The Neumann gap of a polyomino of 21 squares

· A B · · C ·
· D E F G H I
J K L M N O P
Q R · S · T ·
U · · · · · ·

With ∂ψ/∂n = 0 on the boundary of these 21 unit squares, the continuum −∇² has λ₁ = 0. Bound λ₂. Where is its eigenfunction steepest?

Bounds are rounded outwards (lower ones down, upper ones up). Widths come from the printed bounds.

Let m be the mean of ψ on a square. Over adjacent pairs, Σ(m − m′)² ≤ ∫|∇ψ|², and the variance within the squares is at most ∫|∇ψ|²/π². Adding the variances between and within them gives 1/λ₂ ≤ 1/a + 1/π², where a is the gap of the squares' graph Laplacian.

Dropping AD, DK, EL, GN, HO, IP and QR leaves a tree. Join every pair of squares by its path. By Cauchy–Schwarz, 21/a is at most the largest total length of the paths through one link.

link | smaller side | sizes | each side's summed distances to it | total length
FM | ABCDEFGHI | 9, 12 | 17, 28 | 9×12 + 12×17 + 9×28 = 564
LM | JKLQRU | 6, 15 | 12, 36 | 6×15 + 15×12 + 6×36 = 486
KL | JKQRU | 5, 16 | 7, 51 | 5×16 + 16×7 + 5×51 = 447
FG | CGHI | 4, 17 | 5, 48 | 4×17 + 17×5 + 4×48 = 345
MN | NOPT | 4, 17 | 5, 45 | 4×17 + 17×5 + 4×45 = 333
EF | ABDE | 4, 17 | 4, 49 | 4×17 + 17×4 + 4×49 = 332
JK | JQU | 3, 18 | 3, 68 | 3×18 + 18×3 + 3×68 = 312
GH | CHI | 3, 18 | 2, 65 | 3×18 + 18×2 + 3×65 = 285
NO | OPT | 3, 18 | 2, 62 | 3×18 + 18×2 + 3×62 = 276
JQ | QU | 2, 19 | 1, 86 | 2×19 + 19×1 + 2×86 = 229
BE | AB | 2, 19 | 1, 67 | 2×19 + 19×1 + 2×67 = 191
QU | U | 1, 20 | 0, 105 | 20 + 105 = 125
AB | A | 1, 20 | 0, 86 | 20 + 86 = 106
CH | C | 1, 20 | 0, 84 | 20 + 84 = 104
HI | I | 1, 20 | 0, 84 | 20 + 84 = 104
OP | P | 1, 20 | 0, 81 | 20 + 81 = 101
OT | T | 1, 20 | 0, 81 | 20 + 81 = 101
KR | R | 1, 20 | 0, 73 | 20 + 73 = 93
DE | D | 1, 20 | 0, 69 | 20 + 69 = 89
MS | S | 1, 20 | 0, 53 | 20 + 53 = 73

So a ≥ 7/188 and λ₂ ≥ 0.0370. The full Laplacian has the diagonal (2, 2, 1, 3, 4, 3, 3, 4, 2, 2, 4, 3, 4, 3, 4, 2, 3, 2, 1, 1, 1). With 0.119 taken off it, the pivots are 1.88, 1.35, 0.881, 2.14, 2.23, 2.43, 2.47, 2.34, 1.45, 1.88, 2.65, 1.64, 2.35, 1.65, 2.29, 0.286, 2.08, −0.141, 6.34, 0.706, 0.0030. Only R's is negative, so a > 0.119 and λ₂ ≥ 0.117. From above, try a bilinear ψ with these corner values:

  ·  10   9   9   · −19 −18   ·
  ·  11   9   5  −6 −16 −19 −20
 19  15  10   3  −6 −14 −19 −20
 20  18  13   1  −5 −15 −19 −20
 22  21  19  −3  −2 −19 −18   ·
 23  23   ·   ·   ·   ·   ·   ·

Summed from A to U, ∫|∇ψ|² = (16 + 64 + 28 + 120 + 192 + 610 + 496 + 106 + 6 + 82 + 204 + 568 + 348 + 490 + 124 + 6 + 52 + 204 + 88 + 52 + 16)/6 = 1936/3, ∫ψ² = (3430 + 2332 + 11674 + 4614 + 1734 + 340 + 4216 + 10456 + 13692 + 11704 + 7158 + 1918 + 282 + 3844 + 10162 + 13692 + 14788 + 11442 + 214 + 11362 + 17830)/36 = 39221/9 and ∫ψ = 3/4. Without its mean, ψ gives λ₂ ≤ 0.149. On triangles of diameter h, Crouzeix–Raviart elements with Liu's correction, and conforming linear ones, give these lower and upper bounds:

h | edges | lower | upper | width/upper | time
1 | 141 | 0.124 | 0.150 | 17% | 10 ms
1/2 | 534 | 0.1316 | 0.1416 | 7.1% | 20 ms
1/4 | 2076 | 0.1345 | 0.1385 | 2.9% | 40 ms
1/8 | 8184 | 0.1357 | 0.1373 | 1.2% | 0.3 s (also bounding λ₃ to λ₆)

As the last mesh also gives λ₃ ≥ 0.404, the level is simple. An accurate trial state spends these percentages of its kinetic energy in each square, uncertified:

 · <1  1  ·  ·  1  ·
 ·  3  7 13 11  4 <1
 2  8 14 11 12  4 <1
 2  4  ·  1  ·  1  ·
 1  ·  ·  ·  ·  ·  ·

F, L and N take 39% of it, on 14% of the area.